Weighted clusters for the SU(4) Heisenberg model on a modulated honeycomb lattice, J = (1, 0.2, 0.5, 0.5)

SU(4) spins, each with four colours, sit on an infinite honeycomb lattice with a periodic pattern of couplings. Its 2D cell has four sites (A, B, C, D), and B(1,0) is B shifted by (1,0) cells. Each cell's six bonds form four symmetry classes:
class 1, J₁ = 1: A–B, A–B(1,0) (making chains)
class 2, J₂ = 0.2: A–C (making dimers)
class 3, J₃ = 0.5: C–D, C–D(1,0) (making chains)
class 4, J₄ = 0.5: B–D(0,1) (making dimers)
H = Σ J Pᵢⱼ counts each bond once. Pᵢⱼ swaps two sites' colours. Bound the ground-state energy per site, e.

Bounds are rounded outwards (lower ones down, upper ones up). Gaps and percentages come from the printed numbers.

Let p₁, p₂, p₃, p₄ be the means of ⟨P⟩ over each class. Then e = 0.5 p₁ + 0.05 p₂ + 0.25 p₃ + 0.125 p₄. The contents of Young diagrams with at most four rows show p₁ ≥ −1 on a bond, p₂ ≥ −1 on a bond, p₃ ≥ −1 on a bond and p₄ ≥ −1 on a bond. Multiplying by 0.5, 0.05, 0.25 and 0.125 and summing gives e ≥ −0.9250.

Any state bounds e from above. These repeat a unit along the given cell vectors, perhaps with commuting or disjoint gates on top, so that interval arithmetic can evaluate them on the infinite lattice.
optimized unit | repeated by | e ≤
four unentangled spins | (1,0) (0,1) | 10⁻⁶
two 8-site clusters | (2,1) (2,−1) | −0.5238
two 8-site clusters joined by four 2-site gates | (3,−1) (1,1) | −0.5545

For Anderson's cluster bound, spread one cell's total couplings, 2 for p₁, 0.2 for p₂, 1 for p₃ and 0.5 for p₄, over the matching terms in a cluster, to make an operator W. Averaged over its symmetry copies, ⟨W⟩ = 4e in the ground state, so e ≥ λ/4 for its lowest eigenvalue λ. The weights can be tuned, and other terms added with weights that cancel over equivalent places, since neither changes that average. These are four of 20 clusters tried with tuned weights, each the best trade-off of bound and simplicity in its size range, except II, picked as a weaker contrast:
I, a class-1 bond with its four neighbours and one further site: A, B, C, A(−1,0), B(1,0), D(0,1), C(0,1)
II, B with two of its three neighbours and four further sites: B, A, A(−1,0), C, C(−1,0), D, B(0,−1)
III, A with its three neighbours and five further sites: A, C, B, B(1,0), D(0,1), D(1,1), C(0,1), A(1,0), A(−1,0)
IV, a hexagon with four of its six neighbours: A, B, D(0,1), C(0,1), D(1,1), B(1,0), C, A(0,1), A(1,0), A(−1,0)

The table has certified lower bounds on e, with the number of free weights in brackets. The gap is from a row's best bound to the best trial state's energy, relative to 0.7858, that state's depth below the infinite-temperature energy 0.23125.
cluster | sites | bonds by class | equal weights | tuned weights | added pair terms | added three-site terms | gap | seconds
I | 7 | 3+1+1+1 | −0.7746 | −0.7459 (2) | −0.7393 (5) | −0.7393 (9) | 24% | 0.6
II | 7 | 2+2+2+1 | −0.8662 | none free | none free | none free | 40% | 0.1
III | 9 | 4+1+2+2 | −0.7331 | −0.7122 (1) | −0.6966 (2) | not run | 18% | 0.8
IV | 10 | 4+2+2+2 | −0.7299 | −0.7103 (2) | −0.6966 (3) | not run | 18% | 4
On III, tuned weights close 12% of the gap from −0.7331 and added pair terms 8.7%.

Number the sites of IV from 1 to 10. Each row's terms share its weight evenly.
for | terms | equal weight | mean in a ground state of that W | tuned weight
p₁ | 1–2, 1–6 | 1 | −0.761 | 1.47
p₁ | 2–10, 6–9 | 1 | −0.971 | 0.53
p₂ | 1–7 | 0.1 | −0.026 | 0.17
p₂ | 4–8 | 0.1 | −0.443 | 0.03
p₃ | 3–4, 4–5 | 1 | −0.906 | 1
p₄ | 2–3, 5–6 | 0.5 | −0.469 | 0.5
Equal weights let p₁ be −0.971 on 2–10 but −0.761 on the equivalent 1–2. Tuning gives these two terms the weights 0.27 and 0.74, and both means become −0.847 in a mixture of the tuned W's lowest states. For the Young diagrams [4,2,2,2], [3,3,2,2], [4,3,2,1], [5,2,2,1], [3,3,3,1], W's lowest levels are −2.8411, −2.8352, −2.7841, −2.7832, −2.7473, and no other sector goes below the least of them. With these rounded weights, interval Cholesky factorization proves W ≥ −2.8411, so e ≥ −0.7103.

That optimum still tells apart operators that the lattice makes equivalent. Added terms equalize the set below.
added terms | mean beforehand | weight
P on 1–3, 1–5 | 0.193 | 0.11
P on 3–10, 5–9 | −0.562 | −0.11
The six earlier weights are now 1.23, 0.77, 0.2, 0, 1, 0.5. With this rounding, W ≥ −2.7869, so e ≥ −0.6968, a gain of 0.0135. The table's −0.6966 comes from a separate certificate, with the weights tuned to seven decimals.

The best lower bound is the table's entry for III with added pair terms, whose certificate isn't printed. So −0.6966 ≤ e ≤ −0.5545, which is 0.5545 to 0.6966 below the unentangled state's 0. Diagonalizing 8 sites with periods (2,0) (0,1) gives an uncertified −0.7332, which the lower bound rules out for the infinite lattice.
uncertified mean | optimum of cluster III | best trial state | difference × coefficient in e
p₁ | −0.8387 | −0.7781 | 0.0303
p₂ | −0.2486 | 0.2085 | 0.0229
p₃ | −0.9497 | −0.7692 | 0.0451
p₄ | −0.2185 | 0.1311 | 0.0437
The last column adds up to 0.1420, which differs from cluster III's gap of 0.1421 owing to rounding.

Retuning cluster I, without added terms, at other values of J₄ gives these bounds, beside its uncertified means:
J₄ | e ≥ | p₁ | p₂ | p₃ | p₄
−0.1 | −0.7519 | −0.98 | −0.05 | −1.00 | 0.32
0.1 | −0.7394 | −0.98 | −0.05 | −1.00 | 0.17
0.3 | −0.7364 | −0.96 | −0.12 | −0.99 | −0.05
0.7 | −0.7701 | −0.79 | −0.57 | −0.95 | −0.61
0.9 | −0.8044 | −0.74 | −0.61 | −0.94 | −0.75
1.3 | −0.8867 | −0.69 | −0.60 | −0.92 | −0.87